A sum of squares for eight Pauli strings on three qubits

Each site has a spin ½ with Pauli matrices X, Y, Z, and a string is a product of these. Enclose the lowest eigenvalue E₀ of
  (a) H = −2X₁ − 3Z₃ + X₁X₂ − 2X₁Z₂ + 3Y₁X₃ + 3Y₁Z₃ − 2X₂X₃ − X₁X₂X₃
  (b) H = X₁ − 3Z₃ + 2X₁X₂ + X₁Z₂ − 3Y₁X₃ + Y₁Z₃ − X₂X₃ − 3X₁X₂X₃

Bounds are rounded outwards (lower ones down, upper ones up). Unless stated otherwise, percentages come from the rounded numbers as printed.

(a) Giving each term its own lowest eigenvalue, E₀ ≥ −17. The aim is to write the energy as a constant plus squares A†A, whose means cannot be negative. In A†A, two strings with real coefficients leave a cross term only if they commute, and a relative factor i reverses that. Take
  A₁ = 2X₂X₃ − 8iZ₁ − iZ₁X₃ + 9iZ₁Z₃ + 5Z₁X₂Y₃
    A₁†A₁ = 175 + 36Z₁X₂Y₃ + 16X₃ − 144Z₃ − 10X₂Z₃ − 90X₂X₃
  A₂ = 10Y₁X₃ − 10Y₁Z₃ − 9iY₃ + 2iZ₁X₂ − 6iZ₁Z₃ − 3iZ₁X₂X₃ + 6iZ₁Z₂X₃ − 2Y₁X₂ + Z₁X₂Y₃
    A₂†A₂ = 371 + 180Y₁Z₃ − 60X₁X₂X₃ + 60X₁X₂ − 120X₁Z₂ − 28X₂X₃ − 4X₁X₂Z₃ + 180Y₁X₃ − 112X₁ + 16X₂Z₃ − 36Z₁X₂Y₃ − 12X₃ − 12X₁X₃ − 6Z₃
Let W = A₁†A₁ + A₂†A₂, and compare it with the energy term by term:
operator | coefficient in W | in 60H
X₁ | −112 | −120
Z₃ | −144 − 6 = −150 | −180
X₁X₂ | 60 | 60
X₁Z₂ | −120 | −120
Y₁X₃ | 180 | 180
Y₁Z₃ | 180 | 180
X₂X₃ | −90 − 28 = −118 | −120
X₁X₂X₃ | −60 | −60
Z₁X₂Y₃ | 36 − 36 = 0 | 0
X₃ | 16 − 12 = 4 | 0
X₂Z₃ | −10 + 16 = 6 | 0
X₁X₂Z₃ | −4 | 0
X₁X₃ | −12 | 0
1 | 175 + 371 = 546 | 0
So 60H = W − 546 − 8X₁ − 30Z₃ − 2X₂X₃ − 4X₃ − 6X₂Z₃ + 4X₁X₂Z₃ + 12X₁X₃. As ⟨W⟩ ≥ 0 and no string's mean exceeds 1 in size, E₀ ≥ (−546 − 8 − 30 − 2 − 4 − 6 − 4 − 12)/60 = −51/5 = −10.2.

For an upper bound, take the state (unnormalized, with Z = 1 on ↑):
  7|↑↑↑⟩ + i|↑↑↓⟩ + (−1 + i)|↑↓↑⟩ + (2 − i)|↑↓↓⟩ + (6 − 4i)|↓↑↑⟩ + (−1 − i)|↓↑↓⟩ + (−1 − i)|↓↓↑⟩ + 2|↓↓↓⟩ on sites 1, 2 and 3, with ⟨X₁⟩ = 10/13, ⟨Z₃⟩ = 31/39, ⟨X₁X₂⟩ = ⟨Y₁X₃⟩ = −4/13, ⟨X₁Z₂⟩ = 74/117, ⟨Y₁Z₃⟩ = −58/117, ⟨X₂X₃⟩ = ⟨X₁X₂X₃⟩ = 58/117
This gives ⟨H⟩ = −2·(10/13) − 3·(31/39) − 4/13 − 2·(74/117) + 3·(−4/13) + 3·(−58/117) − 2·(58/117) − 58/117 = −1099/117 ≤ −9.3931.

Hence −10.2 ≤ E₀ ≤ −9.3931, a gap of 8.6% of the trial energy's depth below the spectrum's mean (at 0). Numerically (uncertified) E₀ ≈ −9.4604, so the lower bound has 92% of the slack. Of the unrounded lower bound's slack in the ground state, in shares rounded to add up, the squares in turn hold 15%, 12%, and the leftover terms 73%.

(b) Term by term, E₀ ≥ −15. Take
  A₁ = 4Y₁Z₃ − 3Y₁ + 8iZ₁X₂ − 3iY₁Y₃ + iZ₁X₂X₃ − 12iZ₁X₂Z₃ + 4iX₁X₂Y₃
    A₁†A₁ = 259 − 216Z₃ − 142X₁X₂Z₃ − 8X₃ + 144X₁X₂ − 66X₁X₂X₃ − 24Z₁X₂Y₃ − 8Y₁Z₃ − 96Y₁X₃
  A₂ = 6Y₁X₃ − 5X₁X₂X₃ + iY₃ + 6iZ₁X₂ − iZ₁Z₃ − 3iZ₁Z₂X₃ − iY₁X₂Y₃ − 2Y₁X₂ − 5Z₁X₂Y₃
    A₂†A₂ = 138 + 38Y₁Z₃ − 74X₁X₂X₃ + 36X₁Z₂ − 34X₂X₃ + 66X₁X₂Z₃ − 60Y₁X₃ + 12Z₁X₂Y₃ − 2Y₁X₂ + 34X₁
Let W = A₁†A₁ + 2A₂†A₂:
operator | in W | in 72H
X₁ | 2·34 = 68 | 72
Z₃ | −216 | −216
X₁X₂ | 144 | 144
X₁Z₂ | 2·36 = 72 | 72
Y₁X₃ | −96 + 2·(−60) = −216 | −216
Y₁Z₃ | −8 + 2·38 = 68 | 72
X₂X₃ | 2·(−34) = −68 | −72
X₁X₂X₃ | −66 + 2·(−74) = −214 | −216
X₁X₂Z₃ | −142 + 2·66 = −10 | 0
X₃ | −8 | 0
Z₁X₂Y₃ | −24 + 2·12 = 0 | 0
Y₁X₂ | 2·(−2) = −4 | 0
1 | 259 + 2·138 = 535 | 0
So 72H = W − 535 + 4X₁ + 4Y₁Z₃ − 4X₂X₃ − 2X₁X₂X₃ + 10X₁X₂Z₃ + 8X₃ + 4Y₁X₂. Thus E₀ ≥ (−535 − 4 − 4 − 4 − 2 − 10 − 8 − 4)/72 = −571/72 ≥ −7.9306.

For an upper bound, take the state:
  6|↑↑↑⟩ + (−2 + i)|↑↑↓⟩ + (2 + 2i)|↑↓↑⟩ + (−1 − i)|↑↓↓⟩ + (−4 − 4i)|↓↑↑⟩ + (1 + 2i)|↓↑↓⟩ − 3|↓↓↑⟩ + |↓↓↓⟩ on sites 1, 2 and 3, with ⟨X₁⟩ = −31/49, ⟨Z₃⟩ = 36/49, ⟨X₁X₂⟩ = −39/49, ⟨X₁Z₂⟩ = −17/49, ⟨Y₁X₃⟩ = 19/49, ⟨Y₁Z₃⟩ = −2/7, ⟨X₂X₃⟩ = −15/49, ⟨X₁X₂X₃⟩ = 26/49
This gives ⟨H⟩ = −31/49 − 3·(36/49) + 2·(−39/49) − 17/49 − 3·(19/49) − 2/7 + 15/49 − 3·(26/49) = −368/49 ≤ −7.5102.

Hence −7.9306 ≤ E₀ ≤ −7.5102, a gap of 5.6% of the trial energy's depth below the spectrum's mean (at 0). Numerically E₀ ≈ −7.5516, so the lower bound has 90% of the slack. The squares hold 12%, 6%, and the leftover terms 82%.